A random-field ferromagnet on the diamond lattice, repeating every 16 sites

The infinite diamond lattice has sites (0,0,0), (1,1,1), repeated with periods (2,2,0), (2,0,2) and (0,2,2), with metric R² = x² + y² + z². Spins σ = ±1 have H = −Σ J σσ′ − Σ η σ, with bonds on the pairs at R² = 3. The couplings have periods (4,4,0), (4,0,4) and (0,4,4). A cell's sites are a (0,0,0), b (2,2,0), c (1,1,1), d (3,3,1), e (2,0,2), f (0,2,2), g (4,2,2), h (2,4,2), i (3,1,3), j (1,3,3), k (5,3,3), l (3,5,3), m (2,2,4), n (4,4,4), o (3,3,5), p (5,5,5). Two letters name a bond, which may cross into the next cell. Unless listed, J = 1 and η = 0.

Sample 1: η = −1 on h, k, m; η = 1 on l; η = −2 on a; η = −3 on f; η = 3 on e; η = −4 on o; η = 4 on c, d, g.
Sample 2: η = 1 on c, l; η = −2 on a, f; η = 2 on o; η = 3 on d, i, p; η = −4 on j; η = 4 on g.
Sample 3: η = −1 on d, e, g; η = 1 on b, f, p; η = −2 on a, l; η = 2 on c, i; η = −3 on n; η = 3 on j; η = −4 on h, k; η = 4 on o.
Sample 4: η = 1 on f; η = −2 on d; η = −3 on j; η = −4 on b, o; η = 4 on c.

Bound each sample's ground-state energy per cell, E₀, over all configurations of the infinite lattice.

Per cell, E = −S + 2W, where S is the sum of the strengths |J| and |η|, and W is that sum over the broken (positive) terms. A path of bonds between opposite fields, written [a…b], must break a bond or an end's field. If such paths are weighted so that those through each term add to at most its strength, their total weight is at most W. Those tried here repeat no letter and have at most 6 terms.

Sample 1 has S = 60. Its shortest candidates have 3 terms ([ac], [ad], [cf], [dh], [ek], [eo], [fl], [gk], [hl]), and the best weights give W ≥ 7. Breaking ac, ad, cf, eo, fl, h, k in every cell (a single letter is a field) would pay for these, but gives [aie] no break. Allowing up to 4, 5 terms (31, 100 candidates) gives 8, 11.
The certificate puts weight 1 on [ac], [cf], [dh], [eo], [ek], [fl], [aig], [eim], [dajf], [gpmo], [gkno]. So E₀ ≥ −60 + 2·11 = −38.
Setting σ = −1 only on f, o breaks cf, eo, fj, fl, mo, no, a, h, k, m, so W = 11 and E₀ = −38. The shortest paths proved 64% of W. A ground state can break terms with spare strength only at zero density, and here these are bc, bd, bk, bl, ce, dg, fo, hj, hl, hp, jm, ln, np, c, d, g, o.

Sample 2 has S = 57. Its shortest candidates have 3 terms ([ac], [ad], [ai], [cf], [fl], [fo]), and the best weights give W ≥ 4. Breaking a, f in every cell would pay for these, but gives [cfj] no break. Allowing up to 4, 5 terms (20, 80 candidates) gives 7, 8.
The certificate puts weight 1 on [ad], [cf], [fo], [dhj], [iaj], [jfl], [jmo], [acbd]. So E₀ ≥ −57 + 2·8 = −41.
Setting σ = +1 on the whole cell breaks a, f, j, so W = 8 and E₀ = −41. The shortest paths proved 50% of W. Strength is spare on bk, bl, ce, dg, ei, ek, eo, gi, gk, gp, hl, hp, im, kn, ln, mp, no, np, g, i, p.

Sample 3 has S = 64. Its shortest candidates have 3 terms ([ac], [ai], [aj], [bd], [bk], [bl], [ce], [ei], [eo], [fl], [gi], [gp], [hj], [hp], [no], [np]), and the best weights give W ≥ 9. Breaking fl, gi, hj, no, a, b, e, p in every cell would pay for these, but gives [cad] no break. Allowing up to 4, 5 terms (58, 196 candidates) gives 12, 13.
The certificate puts weight 1 on [ac], [bl], [ei], [fl], [gi], [hp], [hj], [no], [cbk], [daj], [keo], [aimo], [jmpn]. So E₀ ≥ −64 + 2·13 = −38.
Setting σ = +1 only on c, e, f, i, j, m, o breaks ac, ai, aj, bc, ek, fl, gi, hj, mp, no, b, e, p, so W = 13 and E₀ = −38. The shortest paths proved 69% of W. Strength is spare on bd, ce, cf, dg, dh, fj, fo, gk, gp, hl, kn, ln, h, k, n, o.

Sample 4 has S = 50. Its shortest candidates have 3 terms ([bc], [fj], [fo]), and the best weights give W ≥ 2. Breaking bc, f in every cell would pay for these, but gives [cfj] no break. Allowing up to 4 terms (11 candidates) gives 5.
The certificate puts weight 1 on [bc], [fo], [cfj], [cad], [ceo]. So E₀ ≥ −50 + 2·5 = −40.
Setting σ = −1 on the whole cell breaks c, f, so W = 5 and E₀ = −40. The shortest paths proved 40% of W.

All this took 0.09 s, with the cell's paths already listed.